Testing second-order perturbation theory for a hindered plane rotor

(a) A plane rotor has H = −d²/dθ² + V with V = cos θ − cos 2θ, on 2π-periodic functions and in units of its rotational constant. E₀ is its lowest energy. Let C be the energy through second order in P = V. First order is too high and the second-order term is negative, which suggests E₀ ≥ C. Prove or refute this.
(b) As in (a), with V = cos θ − 2 cos 2θ.
(c) As in (a), with V = cos θ − 3 cos 2θ.

Bounds are rounded outwards (lower ones down, upper ones up). Gaps and percentages come from the rounded numbers as printed.

(a) The ground state has no node, so work among states even in θ. With c = cos θ ∈ [−1, 1], V = −2c² + c + 1.

Without P = −2c² + c + 1 the state is φ = 1, at energy 0. Averaging over the normalized measure, ⟨cⁿ⁺²⟩/⟨cⁿ⟩ = (n + 1)/(n + 2) and odd moments vanish, so ⟨c²⟩ = 1/2 and ⟨c⁴⟩ = 3/8. Then the first order is ⟨−2c² + c + 1⟩ = −1 + 1 = 0. The correction gφ solves −g″ = 2c² − c − 1, and matching powers gives g = c²/2 − c. The second order is
  ⟨gP⟩ = ⟨−c⁴ + 5c³/2 − c²/2 − c⟩ = −3/8 − 1/4 = −5/8
so C = −5/8 = −0.625.

Take ψ = 1 − 3c/2 + c², so that ψ′ = (3/2 − 2c) sin θ. Averaging over the normalized measure, ⟨cⁿ⁺²⟩/⟨cⁿ⟩ = (n + 1)/(n + 2) and odd moments vanish, so ⟨c²⟩ = 1/2, ⟨c⁴⟩ = 3/8 and ⟨c⁶⟩ = 5/16. Then
  norm = ⟨c⁴ − 3c³ + 17c²/4 − 3c + 1⟩ = 3/8 + 17/8 + 1 = 7/2
  kinetic = ⟨−4c⁴ + 6c³ + 7c²/4 − 6c + 9/4⟩ = −3/2 + 7/8 + 9/4 = 13/8
  potential = ⟨−2c⁶ + 7c⁵ − 21c⁴/2 + 29c³/4 − 3c²/4 − 2c + 1⟩ = −5/8 − 63/16 − 3/8 + 1 = −63/16
and E₀ ≤ (13/8 − 63/16)/(7/2) = −37/56 < −0.660. That is less than C, so the claim is false.

A valid lower bound. For real W(θ), integrating ‖ψ′ + Wψ‖² by parts gives H = A†A + U, with A = d/dθ + W and U = V + W′ − W². As A†A ≥ 0, E₀ ≥ inf U, and a number lies under U if the difference can be written with no negative term. With W = (bc + a) sin θ, U = b²c⁴ + 2abc³ + (a² − b² + 2b − 2)c² + (−2ab + a + 1)c − a² − b + 1, and inf U is largest near a = −1.02 and b = 0.273. For W = (5c/16 − 1) sin θ,
  W′ = 5c²/8 − c − 5/16 and W² = −25c⁴/256 + 5c³/8 − 231c²/256 − 5c/8 + 1
  U = 25c⁴/256 − 5c³/8 − 121c²/256 + 5c/8 − 5/16
  U + 61/80 = (c + 4/5)²[(1 − c)(175/256 − 25c/256) + 5/256] + 3c²/256 ≥ 0
so E₀ ≥ −61/80 > −0.763.

So −0.763 ≤ E₀ ≤ −0.660, a gap of 7.8% of the zero-point energy (1.32). Numerically (uncertified) E₀ ≈ −0.6765. On the same scale the lower bound misses it by 6.6%, and the upper by 1.3%. C = −0.625 lies above the numerical E₀ by 3.9% of that scale.

(b) With c = cos θ ∈ [−1, 1], V = −4c² + c + 2.

Without P = −4c² + c + 2 the state is φ = 1, at energy 0. Averaging over the normalized measure, ⟨cⁿ⁺²⟩/⟨cⁿ⟩ = (n + 1)/(n + 2) and odd moments vanish, so ⟨c²⟩ = 1/2 and ⟨c⁴⟩ = 3/8. Then the first order is ⟨−4c² + c + 2⟩ = −2 + 2 = 0. The correction gφ solves −g″ = 4c² − c − 2, and matching powers gives g = c² − c. The second order is
  ⟨gP⟩ = ⟨−4c⁴ + 5c³ + c² − 2c⟩ = −3/2 + 1/2 = −1
so C = −1.

Take ψ = 1 − 2c + 2c², so that ψ′ = (2 − 4c) sin θ. Averaging over the normalized measure, ⟨cⁿ⁺²⟩/⟨cⁿ⟩ = (n + 1)/(n + 2) and odd moments vanish, so ⟨c²⟩ = 1/2, ⟨c⁴⟩ = 3/8 and ⟨c⁶⟩ = 5/16. Then
  norm = ⟨4c⁴ − 8c³ + 8c² − 4c + 1⟩ = 3/2 + 4 + 1 = 13/2
  kinetic = ⟨−16c⁴ + 16c³ + 12c² − 16c + 4⟩ = −6 + 6 + 4 = 4
  potential = ⟨−16c⁶ + 36c⁵ − 32c⁴ + 8c³ + 8c² − 7c + 2⟩ = −5 − 12 + 4 + 2 = −11
and E₀ ≤ (4 − 11)/(13/2) = −14/13 < −1.076. That is less than C, so the claim is false.

A valid lower bound. With W = (bc + a) sin θ, U = b²c⁴ + 2abc³ + (a² − b² + 2b − 4)c² + (−2ab + a + 1)c − a² − b + 2, and inf U is largest near a = −1.04 and b = 0.734. For W = (5c/6 − 1) sin θ,
  W′ = 5c²/3 − c − 5/6 and W² = −25c⁴/36 + 5c³/3 − 11c²/36 − 5c/3 + 1
  U = 25c⁴/36 − 5c³/3 − 73c²/36 + 5c/3 + 1/6
  U + 289/216 = (c + 5/6)²[(1 − c)(115/54 − 25c/36) + 35/1296] + (13/324)(c + 5/12)² ≥ 0
so E₀ ≥ −289/216 > −1.338.

So −1.338 ≤ E₀ ≤ −1.076, a gap of 14% of the zero-point energy (1.85). Numerically (uncertified) E₀ ≈ −1.1469. On the same scale the lower bound misses it by 10%, and the upper by 3.8%. C = −1 lies above the numerical E₀ by 7.9% of that scale.

(c) With c = cos θ ∈ [−1, 1], V = −6c² + c + 3.

Without P = −6c² + c + 3 the state is φ = 1, at energy 0. Averaging over the normalized measure, ⟨cⁿ⁺²⟩/⟨cⁿ⟩ = (n + 1)/(n + 2) and odd moments vanish, so ⟨c²⟩ = 1/2 and ⟨c⁴⟩ = 3/8. Then the first order is ⟨−6c² + c + 3⟩ = −3 + 3 = 0. The correction gφ solves −g″ = 6c² − c − 3, and matching powers gives g = 3c²/2 − c. The second order is
  ⟨gP⟩ = ⟨−9c⁴ + 15c³/2 + 7c²/2 − 3c⟩ = −27/8 + 7/4 = −13/8
so C = −13/8 = −1.625.

Take ψ = 1 − 2c + 4c² − 3c³, so that ψ′ = (9c² − 8c + 2) sin θ. Averaging over the normalized measure, ⟨cⁿ⁺²⟩/⟨cⁿ⟩ = (n + 1)/(n + 2) and odd moments vanish, so ⟨c²⟩ = 1/2, ⟨c⁴⟩ = 3/8, ⟨c⁶⟩ = 5/16 and ⟨c⁸⟩ = 35/128. Then
  norm = ⟨9c⁶ − 24c⁵ + 28c⁴ − 22c³ + 12c² − 4c + 1⟩ = 45/16 + 21/2 + 6 + 1 = 325/16
  kinetic = ⟨−81c⁶ + 144c⁵ − 19c⁴ − 112c³ + 96c² − 32c + 4⟩ = −405/16 − 57/8 + 48 + 4 = 313/16
  potential = ⟨−54c⁸ + 153c⁷ − 165c⁶ + 88c⁵ − 10c⁴ − 30c³ + 26c² − 11c + 3⟩ = −945/64 − 825/16 − 15/4 + 13 + 3 = −3461/64
and E₀ ≤ (313/16 − 3461/64)/(325/16) = −2209/1300 < −1.699. That is less than C, so the claim is false.

A valid lower bound. With W = (bc + a) sin θ, U = b²c⁴ + 2abc³ + (a² − b² + 2b − 6)c² + (−2ab + a + 1)c − a² − b + 3, and inf U is largest near a = −1.05 and b = 1.12. For W = (5c/4 − 7/8) sin θ,
  W′ = 5c²/2 − 7c/8 − 5/4 and W² = −25c⁴/16 + 35c³/16 + 51c²/64 − 35c/16 + 49/64
  U = 25c⁴/16 − 35c³/16 − 275c²/64 + 37c/16 + 63/64
  U + 79/40 = (c + 9/10)²(1 − c)(55/16 − 25c/16) + (7/40)(c + 1) ≥ 0
so E₀ ≥ −79/40 = −1.975.

So −1.975 ≤ E₀ ≤ −1.699, a gap of 12% of the zero-point energy (2.28). Numerically (uncertified) E₀ ≈ −1.7177. On the same scale the lower bound misses it by 11%, and the upper by 0.82%. C = −1.625 lies above the numerical E₀ by 4.1% of that scale.